⁴⁵Sc in Elliott's model with pairing: Casimir bounds

⁴⁵Sc is modelled as one proton and four neutrons in the pf shell, a finite basis of ten oscillator orbitals, outside ⁴⁰Ca. In MeV,
H = −0.02 Q·Q − 0.4 P,
where Q = Σ √(16π/5) r²Y₂ is Elliott's quadrupole operator within the shell (oscillator length 1), and P is isovector pairing, which has the eigenvalue 10 on one fully coherent L = S = 0 pair. Bound the ground-state energy E.

Bounds are rounded outwards (lower ones down, upper ones up). Gaps come from the printed numbers.

E is at least the sum of the terms' separate minima, which group theory bounds. Q·Q = 4C − 3L(L + 1) ≤ 4C, with the SU(3) Casimir C = λ² + μ² + λμ + 3λ + 3μ. The orbital symmetry is a Young diagram of 5 boxes, with at most four columns (for the four spin–isospin states), the first two holding at least 4. Its greatest C comes from giving its rows to orbitals (n_z, n_x, n_y) in an extreme order, with λ = Σ(n_z − n_x) and μ = Σ(n_x − n_y). For [3 2],
3·(3,0,0) + 2·(2,1,0) = (13, 2, 0), so (λ, μ) = (11, 2) and C = 186.
The five diagrams are:
diagram | quanta | (λ, μ) | C | −0.08 C
[3 2] | (13, 2, 0) | (11, 2) | 186 | −14.88
[3 1 1] | 3·(3,0,0) + (2,1,0) + (2,0,1) = (13, 1, 1) | (12, 0) | 180 | −14.4
[2 2 1] | 2·(3,0,0) + 2·(2,1,0) + (2,0,1) = (12, 2, 1) | (10, 1) | 144 | −11.52
[2 1 1 1] | 2·(3,0,0) + (2,1,0) + (2,0,1) + (1,2,0) = (11, 3, 1) | (8, 2) | 114 | −9.12
[1 1 1 1 1] | (3,0,0) + (2,1,0) + (2,0,1) + (1,2,0) + (1,1,1) = (9, 4, 2) | (5, 2) | 60 | −4.8

The SO(5) quasi-spin Casimir gives P = (5 − v)(41 − v)/8 + [t(t + 1) − T(T + 1)]/2, when v nucleons of isospin t are unpaired. For T ≥ 3/2, its greatest values are 37/2 at (v, t, T) = (1, 1/2, 3/2), 16 at (1, 1/2, 5/2), 19/2 at (3, 3/2, 3/2), 8 at (3, 1/2, 3/2) and 7 at (3, 3/2, 5/2). Together, E ≥ −14.88 − 0.4·(37/2) = −22.28 MeV.

The density-matrix conditions DQG (⟨O†O⟩ ≥ 0 for O quadratic in the nucleon operators) and T1, T2 (⟨O†O + OO†⟩ ≥ 0 for cubic O), averaged over isospin with ⟨T²⟩ ≥ 15/4, treat the terms together. The caps Q·Q ≤ 744 and P ≤ 37/2 can be added to them. Gaps to the best upper bound are shares of the quadrupole energy's cap, 14.88 MeV, and the relaxations' means are uncertified.
method | bound | gap | ⟨Q·Q⟩ | ⟨P⟩ | time
separate minima | ≥ −22.28 | 26% | – | – | –
DQG | ≥ −25.12 | 45% | 806.50 | 22.47 | 0.3 s
DQG, caps | ≥ −22.28 | 26% | 744.00 | 18.50 | 0.2 s
DQG, T1, T2 | ≥ −23.73 | 36% | 775.50 | 20.54 | 33 s
DQG, T1, T2, caps | ≥ −22.28 | 26% | 744.00 | 18.50 | 28 s
Hartree–Fock | ≤ −14.40 | – | 670.37 | 2.50 | 0.2 s
diagonalization | ≤ −18.43 | – | 669.54 | 12.62 | 0.4 s

The DQG optimum exceeds Q·Q's cap by 62.5 and P's cap by 3.97. Adding one cap alone raises its bound to −24.38 for Q·Q and −24.22 for P. With T1 and T2, the optimum exceeds Q·Q's cap by 31.5 and P's cap by 2.04. Bounding only the mean of T² admits states of lower isospin, for which these caps needn't hold. In the best trial state, the terms fall short of their caps by 0.02·(744 − 669.54) ≈ 1.49 MeV (Q·Q) and 0.4·(18.5 − 12.62) ≈ 2.35 MeV (P). In all, −22.28 ≤ E ≤ −18.43 MeV. Since no other term can pass its cap, the ground state has ⟨Q·Q⟩ ≥ (18.43 − 0.4·(37/2))/0.02 ≥ 551.